Three-spin clusters in a Heisenberg magnet on the infinite square bilayer

Site i has spin sᵢ and spin vector Sᵢ (ħ = 1), for which its name also stands. Letters name the sites of a cell, subscripts give the cell's coordinates, and H is the sum of h over all translations. Enclose the ground-state energy per cell, e₀, for
  h = −a₀₀·a₁₀ − a₀₀·a₀₁ − b₀₀·b₁₀ − b₀₀·b₀₁ + 4a₀₀·b₀₀, with all spins 1/2

Bounds are rounded outwards (lower ones down, upper ones up). Percentages come from the rounded numbers as printed.

Giving each term its own lowest eigenvalue, e₀ ≥ −4. On the doublets of three spins ½, the swaps 2Sᵢ·Sⱼ + ½ act as reflections in mirrors 60° apart. So a cluster with couplings u, v, w has the levels −(u + v + w)/4 ± R/2, with R² = u² + v² + w² − uv − uw − vw, and a quartet at (u + v + w)/4. Translates of a term count as the same term. Split h into these parts:
  a₀₀·b₀₀ − a₀₀·a₁₀ has R² = 1 + 1 + 1 = 3, minimum −√3/2
  a₀₀·b₀₀ − b₀₀·b₁₀ has R² = 3, minimum −√3/2
  a₀₀·b₀₀ − a₀₀·a₀₁ has R² = 3, minimum −√3/2
  a₀₀·b₀₀ − b₀₀·b₀₁ has R² = 3, minimum −√3/2
The shared terms add up: 1 + 1 + 1 + 1 = 4 for a₀₀·b₀₀. So e₀ ≥ −2√3 ≥ −3.4642.

For an upper bound, take the state, repeated in every cell, with
  the singlet a₀₀·b₀₀ = −3/4
A bond between separate factors of the state gives ⟨Sᵢᶻ⟩⟨Sⱼᶻ⟩. This gives ⟨h⟩ = 4·(−3/4) = −3.

Hence −3.4642 ≤ e₀ ≤ −3, a gap of 15% of the trial energy's depth below the spectrum's mean (at 0).